# Selected configuration interaction with a rigorous bound on everything left out: one C–H σ bond and one Si–C σ bond of dimethylsilane

Dimethylsilane (C₂H₈Si, SMILES C[SiH2]C, with its heavy atoms numbered from the left). Bond lengths in Å: Si–C3 1.90; C3–H9 1.09. We keep 4 electrons in 4 localized RHF/cc-pVDZ orbitals, and freeze the other 30. Filled in the mean field: 1 = σ(C3–H9), 2 = σ(Si–C3). Empty: 3 = σ*(Si–C3), 4 = σ*(C3–H9). The exchange integrals (pq|pq) listed below are rounded up, to keep the repulsion positive.

H = Σ h_pq E_pq + ½ Σ (pq|rs) (E_pq E_rs − δ_qr E_ps), where E_pq = a†_p↑ a_q↑ + a†_p↓ a_q↓. It is defined by these rounded integrals, in units of 5 millihartree, with h_pq = h_qp and (pq|rs) = (qp|rs) = (rs|pq). Any others are zero.
h11 = −424, h22 = −392, h33 = −219, h44 = −253, h12 = −29, h13 = 8, h14 = −32, h23 = 51, h24 = −10, h34 = 8
(11|11) = 136, (11|22) = 80, (11|33) = 68, (11|44) = 125, (22|22) = 121, (22|33) = 94, (22|44) = 82, (33|33) = 84, (33|44) = 70, (44|44) = 126
(12|12) = 5, (13|13) = 3, (14|14) = 31, (23|23) = 21, (24|24) = 5, (34|34) = 4
(11|12) = 4, (11|13) = −2, (11|14) = −1, (11|23) = −20, (11|24) = 5, (11|34) = −1, (22|12) = 4, (22|13) = −4, (22|14) = 18, (22|23) = −14, (22|24) = 1, (33|12) = 3, (33|13) = −3, (33|14) = 15, (33|23) = −8, (44|12) = 3, (44|13) = −1, (44|14) = −1, (44|23) = −21, (44|24) = 3, (44|34) = 1
(12|13) = −3, (12|14) = 2, (12|23) = −1, (12|24) = 3, (12|34) = −3, (13|14) = −1, (13|24) = −2, (13|34) = 2, (14|23) = −8, (14|24) = −1, (14|34) = 1, (23|34) = −1, (24|34) = −3

Proved bounds are rounded outwards, and the gaps between them come from the printed numbers. Means, estimates and other approximate numbers below are rounded one at a time, so a list of them can miss its exact total in the last digit, and one that shows as zero may just be small.

Let E be the lowest energy of 4 electrons with total spin 0. Diagonalizing H among a few configurations gives an upper bound, and second-order perturbation theory estimates what the others add. The aim is to turn that estimate into a lower bound, without using any matrix element between two of the others. Write n1 = E_11, T12 = E_12 + E_21 and so on.

## A cheap bound that depends only on the occupations

Let δn = n − (2, 2, 0, 0), and let X_pq be δn_p for p = q and T_pq for p < q. Let W = ½ Σ (pq|rs) X_pq X_rs, summed over p ≤ q and r ≤ s. Then H − W is a one-electron operator, which is h plus the mean field's Hartree potential, less its Hartree energy and the self-interaction ½ Σ (pr|rq) E_pq:
H − W = −1125 − 79.5 δn1 − 66 δn2 + 49 δn3 + 78 δn4 − 16.5 T12 − 1.5 T13 + 0.5 T14 − 3 T23 − 0.5 T24 + 6 T34
Completing the square on each T in W leaves a screened repulsion between the δn alone. Rounded, with its diagonal lowered until an exact Cholesky factorization shows that W − W′ is a sum of squares, it is
W′ = 54 δn1² + 50 δn2² + 36 δn3² + 48 δn4² + 68 δn1 δn2 + 63 δn1 δn3 + 98 δn1 δn4 + 80 δn2 δn3 + 70 δn2 δn4 + 65 δn3 δn4
Squaring a_p ± a_q and its adjoint shows that ±T_pq is at most n_p + n_q, at most 4 − n_p − n_q, and so at most 2. Bound each T in H − W by the first of these if the mean field puts fewer than two electrons in p and q, by the second if it puts more, and otherwise by 2. Then H ≥ M, where
M = −1136 − 63 δn1 − 49.5 δn2 + 43 δn3 + 72 δn4 + W′

From here on, write the occupations in a row, and measure energies from that of the mean-field determinant 2200, which is −1065. M is −71 there, so it is a poor bound by itself. But it is positive for most occupations, and only one of the 19 ways to occupy the orbitals with this spin has M ≤ 0:
2200: −71

## Completing the square on the coupling

Let P project on some chosen occupations, with all their spin couplings, and Q on the rest. Take an energy L below the M of all the rest, and let D = Q (M − L) Q and C = Q H P. Then
H − L = (D + C)† D⁻¹ (D + C) + Q (H − M) Q + [P (H − L) P − C† D⁻¹ C].
The first two terms are nonnegative, so E ≥ L whenever the small matrix in brackets is. That matrix is second-order perturbation theory, with M in its denominators in place of the true energies. In each round below, the matrix in brackets was checked to be positive in exact arithmetic, and the upper bound, which is the lowest eigenvalue of PHP rounded up, was checked too. We stop if the two bounds differ by less than 1 millihartree plus 12% of the upper bound's size. Start with P as the occupations just listed.

## Round 1

P has one state. The upper bound is 0.00, and the highest L that works is −8.68. The lowest eigenvector x of the matrix in brackets has its main weights of about 1.00 on 2200.
For the main occupations outside P, the table shows the length v of the part of Hx that has them, the mean energy H̄ of that part, and how much it lowers the energy of x in perturbation theory and in the bound. The table has up to ten of them, those for which its last column is largest.

| occupations | v | H̄ | M | v²/(H̄ − L) | v²/(M − L) |
| --- | --- | --- | --- | --- | --- |
| 2101 | 1.41 | 169.0 | 78.5 | 0.01 | 0.02 |
| 2020 | 21.00 | 265.0 | 138 | 1.61 | 3.01 |
| 2002 | 5.00 | 411.0 | 284 | 0.06 | 0.09 |
| 1210 | 1.41 | 152.0 | 62 | 0.01 | 0.03 |
| 1111 | 14.42 | 334.9 | 166.5 | 0.61 | 1.19 |
| 1102 | 1.41 | 332.0 | 213.5 | 0.01 | 0.01 |
| 0220 | 3.00 | 382.0 | 249 | 0.02 | 0.03 |
| 0211 | 1.41 | 330.0 | 213 | 0.01 | 0.01 |
| 0202 | 31.00 | 340.0 | 215 | 2.76 | 4.30 |

Summed over everything outside P, with unrounded values, the energy of x is lowered by about 5.09 in perturbation theory and by 8.68 in the bound.
In the table, the difference is largest for 2020, 1111 and 0202, so move those into P.

## Round 2

P has five states. The upper bound is −4.89, and the highest L that works is −5.21. The lowest eigenvector x of the matrix in brackets has its main weights of about 0.98 on 2200.

Summed over everything outside P, with unrounded values, the energy of x is lowered by about 0.18 in perturbation theory and by 0.31 in the bound.
The two bounds are now close, so stop here.

## Result

So −1070.21 ≤ E ≤ −1069.89 is proved for this Hamiltonian. The window is 0.32 wide (about 1.6 millihartree), against the 4.89 by which the upper bound lies below the mean-field determinant. Diagonalizing in floating point gives E ≈ −1070.09, which isn't part of the proof.

# The same method for one C–H σ bond and one Si–C σ bond of dimethylsilane with its Si–C3 bond stretched to 2.95 Å

Dimethylsilane (C₂H₈Si, SMILES C[SiH2]C, with its heavy atoms numbered from the left), with its Si–C3 bond stretched from 1.90 to 2.95 Å. Bond lengths in Å: C3–H9 1.09. We keep 4 electrons in 4 localized RHF/cc-pVDZ orbitals, and freeze the other 30. Filled in the mean field: 1 = σ(C3–H9), 2 = σ(Si–C3). Empty: 3 = σ*(Si–C3), 4 = σ*(C3–H9). The exchange integrals (pq|pq) listed below are rounded up, to keep the repulsion positive.

H = Σ h_pq E_pq + ½ Σ (pq|rs) (E_pq E_rs − δ_qr E_ps), where E_pq = a†_p↑ a_q↑ + a†_p↓ a_q↓. It is defined by these rounded integrals, in units of 5 millihartree, with h_pq = h_qp and (pq|rs) = (qp|rs) = (rs|pq). Any others are zero.
h11 = −400, h22 = −283, h33 = −228, h44 = −225, h12 = −16, h13 = 4, h14 = −23, h23 = 58, h24 = −8, h34 = 8
(11|11) = 139, (11|22) = 67, (11|33) = 64, (11|44) = 126, (22|22) = 83, (22|33) = 76, (22|44) = 67, (33|33) = 76, (33|44) = 64, (44|44) = 125
(12|12) = 4, (13|13) = 4, (14|14) = 31, (23|23) = 25, (24|24) = 3, (34|34) = 4
(11|12) = 1, (11|13) = 1, (11|23) = −25, (11|24) = 5, (11|34) = −1, (22|12) = 4, (22|13) = −4, (22|14) = 12, (22|23) = −10, (33|12) = 3, (33|13) = −3, (33|14) = 13, (33|23) = −7, (44|13) = 2, (44|14) = −1, (44|23) = −26, (44|24) = 4
(12|13) = −3, (12|14) = 3, (12|23) = −2, (12|24) = 2, (12|34) = −2, (13|14) = −2, (13|24) = −2, (13|34) = 3, (14|23) = −9, (14|24) = −2, (14|34) = 2, (23|24) = −1, (23|34) = −1, (24|34) = −3

Let E be the lowest energy of 4 electrons with total spin 0.

## A cheap bound that depends only on the occupations

Let δn = n − (2, 2, 0, 0), and let X_pq be δn_p for p = q and T_pq for p < q. Let W = ½ Σ (pq|rs) X_pq X_rs, summed over p ≤ q and r ≤ s. Then H − W is a one-electron operator, which is h plus the mean field's Hartree potential, less its Hartree energy and the self-interaction ½ Σ (pr|rq) E_pq:
H − W = −947 − 77 δn1 − 40.5 δn2 − 2.5 δn3 + 79.5 δn4 − 7.5 T12 − T13 − T14 − 0.5 T23 − T24 + 7.5 T34
Completing the square on each T in W leaves a screened repulsion between the δn alone. Rounded, with its diagonal lowered until an exact Cholesky factorization shows that W − W′ is a sum of squares, it is
W′ = 48.5 δn1² + 35 δn2² + 33.5 δn3² + 41.5 δn4² + 62 δn1 δn2 + 61 δn1 δn3 + 86 δn1 δn4 + 67 δn2 δn3 + 63 δn2 δn4 + 61 δn3 δn4
Squaring a_p ± a_q and its adjoint shows that ±T_pq is at most n_p + n_q, at most 4 − n_p − n_q, and so at most 2. Bound each T in H − W by the first of these if the mean field puts fewer than two electrons in p and q, by the second if it puts more, and otherwise by 2. Then H ≥ M, where
M = −954 − 69.5 δn1 − 33 δn2 − 10 δn3 + 72 δn4 + W′

From here on, write the occupations in a row, and measure energies from that of the mean-field determinant 2200, which is −884. M is −70 there, so it is a poor bound by itself. But it is positive for most occupations, and only three of the 19 ways to occupy the orbitals with this spin have M ≤ 0:
2200: −70, 2110: −45.5, 2020: −18

## Completing the square on the coupling

In each round below, the matrix in brackets was checked to be positive in exact arithmetic, and the upper bound, which is the lowest eigenvalue of PHP rounded up, was checked too. Start with P as the occupations just listed.

## Round 1

P has three states. The upper bound is −6.41, and the highest L that works is −12.51. The lowest eigenvector x of the matrix in brackets has its main weights of about 0.94 on 2200 and 0.06 on 2020.

| occupations | v | H̄ | M | v²/(H̄ − L) | v²/(M − L) |
| --- | --- | --- | --- | --- | --- |
| 2101 | 1.09 | 136.0 | 48.5 | 0.01 | 0.02 |
| 2011 | 4.09 | 183.0 | 74 | 0.09 | 0.19 |
| 1210 | 2.12 | 98.0 | 10.5 | 0.04 | 0.20 |
| 1120 | 3.09 | 143.0 | 36 | 0.06 | 0.20 |
| 1111 | 12.40 | 249.9 | 99 | 0.59 | 1.38 |
| 1102 | 2.76 | 299.0 | 190 | 0.02 | 0.04 |
| 0220 | 2.88 | 275.0 | 133 | 0.03 | 0.06 |
| 0211 | 2.72 | 274.0 | 167 | 0.03 | 0.04 |
| 0202 | 30.08 | 338.0 | 229 | 2.58 | 3.75 |
| 0022 | 7.48 | 427.0 | 277 | 0.13 | 0.19 |

Summed over everything outside P, with unrounded values, the energy of x is lowered by about 3.59 in perturbation theory and by 6.10 in the bound.
In the table, the difference is largest for 1111 and 0202, so move those into P.

## Round 2

P has six states. The upper bound is −9.52, and the highest L that works is −10.75. The lowest eigenvector x of the matrix in brackets has its main weights of about 0.92 on 2200 and 0.07 on 2020.

Summed over everything outside P, with unrounded values, the energy of x is lowered by about 0.59 in perturbation theory and by 1.29 in the bound.
The two bounds are now close, so stop here.

## Result

So −894.75 ≤ E ≤ −893.52 is proved for this Hamiltonian. The window is 1.23 wide (about 6.2 millihartree), against the 9.52 by which the upper bound lies below the mean-field determinant. Diagonalizing in floating point gives E ≈ −894.06, which isn't part of the proof.

# The same method for one C–H σ bond and one Si–C σ bond of dimethylsilane with its Si–C3 bond stretched to 4.15 Å

Dimethylsilane (C₂H₈Si, SMILES C[SiH2]C, with its heavy atoms numbered from the left), with its Si–C3 bond stretched from 1.90 to 4.15 Å. Bond lengths in Å: C3–H9 1.09. We keep 4 electrons in 4 localized RHF/cc-pVDZ orbitals, and freeze the other 30. Filled in the mean field: 1 = σ(C3–H9), 2 = σ(Si–C3). Empty: 3 = σ*(Si–C3), 4 = σ*(C3–H9). The exchange integrals (pq|pq) listed below are rounded up, to keep the repulsion positive.

H = Σ h_pq E_pq + ½ Σ (pq|rs) (E_pq E_rs − δ_qr E_ps), where E_pq = a†_p↑ a_q↑ + a†_p↓ a_q↓. It is defined by these rounded integrals, in millihartree, with h_pq = h_qp and (pq|rs) = (qp|rs) = (rs|pq). Any others are zero.
h11 = −1940, h22 = −1164, h33 = −1054, h44 = −1057, h12 = −44, h13 = 3, h14 = −99, h23 = 334, h24 = −41, h34 = 31
(11|11) = 697, (11|22) = 301, (11|33) = 291, (11|44) = 632, (22|22) = 329, (22|33) = 319, (22|44) = 298, (33|33) = 330, (33|44) = 290, (44|44) = 626
(12|12) = 18, (13|13) = 18, (14|14) = 151, (23|23) = 145, (24|24) = 14, (34|34) = 15
(11|12) = −1, (11|13) = 13, (11|14) = 4, (11|23) = −151, (11|24) = 29, (11|34) = −4, (22|12) = 16, (22|13) = −13, (22|14) = 52, (22|23) = −49, (22|24) = 1, (33|12) = 12, (33|13) = −10, (33|14) = 58, (33|23) = −30, (33|24) = −1, (33|34) = 2, (44|12) = −3, (44|13) = 13, (44|14) = −7, (44|23) = −150, (44|24) = 23, (44|34) = 1
(12|13) = −17, (12|14) = 16, (12|23) = −10, (12|24) = 9, (12|34) = −11, (13|14) = −9, (13|23) = 2, (13|24) = −9, (13|34) = 12, (14|23) = −44, (14|24) = −10, (14|34) = 10, (23|24) = −5, (23|34) = −5, (24|34) = −13

Let E be the lowest energy of 4 electrons with total spin 0.

## A cheap bound that depends only on the occupations

Let δn = n − (2, 2, 0, 0), and let X_pq be δn_p for p = q and T_pq for p < q. Let W = ½ Σ (pq|rs) X_pq X_rs, summed over p ≤ q and r ≤ s. Then H − W is a one-electron operator, which is h plus the mean field's Hartree potential, less its Hartree energy and the self-interaction ½ Σ (pr|rq) E_pq:
H − W = −4342 − 386 δn1 − 157 δn2 − 88 δn3 + 400 δn4 − 17.5 T12 + 1.5 T13 + 4 T14 − 11.5 T23 + 1.5 T24 + 28.5 T34
Completing the square on each T in W leaves a screened repulsion between the δn alone. Rounded, with its diagonal lowered until an exact Cholesky factorization shows that W − W′ is a sum of squares, it is
W′ = 202 δn1² + 146.5 δn2² + 150 δn3² + 183.5 δn4² + 276 δn1 δn2 + 280 δn1 δn3 + 361 δn1 δn4 + 290 δn2 δn3 + 272 δn2 δn4 + 280 δn3 δn4
Squaring a_p ± a_q and its adjoint shows that ±T_pq is at most n_p + n_q, at most 4 − n_p − n_q, and so at most 2. Bound each T in H − W by the first of these if the mean field puts fewer than two electrons in p and q, by the second if it puts more, and otherwise by 2. Then H ≥ M, where
M = −4379 − 368.5 δn1 − 139.5 δn2 − 116.5 δn3 + 371.5 δn4 + W′

From here on, write the occupations in a row, and measure energies from that of the mean-field determinant 2200, which is −4014. M is −365 there, so it is a poor bound by itself. But it is positive for most occupations, and only five of the 19 ways to occupy the orbitals with this spin have M ≤ 0:
2200: −365, 2110: −335.5, 2020: −293, 1210: −41, 1120: −5.5

## Completing the square on the coupling

In each round below, the matrix in brackets was checked to be positive in exact arithmetic, and the upper bound, which is the lowest eigenvalue of PHP rounded up, was checked too. Start with P as the occupations just listed.

## Round 1

P has five states. The upper bound is −81.2, and the highest L that works is −104.6. The lowest eigenvector x of the matrix in brackets has its main weights of about 0.77 on 2200 and 0.23 on 2020.

| occupations | v | H̄ | M | v²/(H̄ − L) | v²/(M − L) |
| --- | --- | --- | --- | --- | --- |
| 2101 | 7.2 | 619 | 204 | 0.1 | 0.2 |
| 2011 | 29.5 | 702 | 244.5 | 1.1 | 2.5 |
| 1111 | 38.9 | 1017 | 433 | 1.3 | 2.8 |
| 1102 | 11.9 | 1436 | 978.5 | 0.1 | 0.1 |
| 1021 | 10.0 | 1151 | 479.5 | 0.1 | 0.2 |
| 0220 | 8.0 | 1223 | 427 | 0.0 | 0.1 |
| 0211 | 11.3 | 1284 | 766.5 | 0.1 | 0.1 |
| 0202 | 132.3 | 1691 | 1213 | 9.7 | 13.3 |
| 0121 | 10.9 | 1385 | 806 | 0.1 | 0.1 |
| 0022 | 72.5 | 1878 | 1301 | 2.7 | 3.7 |

Summed over everything outside P, with unrounded values, the energy of x is lowered by about 15.4 in perturbation theory and by 23.3 in the bound.
In the table, the difference is largest for 2011, 1111, 0202 and 0022, so move those into P.

## Round 2

P has ten states. The upper bound is −96.9, and the highest L that works is −98.2. The lowest eigenvector x of the matrix in brackets has its main weights of about 0.75 on 2200 and 0.24 on 2020.

Summed over everything outside P, with unrounded values, the energy of x is lowered by about 0.7 in perturbation theory and by 1.2 in the bound.
The two bounds are now close, so stop here.

## Result

So −4112.2 ≤ E ≤ −4110.9 is proved for this Hamiltonian. The window is 1.3 millihartree wide, against the 96.9 by which the upper bound lies below the mean-field determinant. Diagonalizing in floating point gives E ≈ −4111.6, which isn't part of the proof.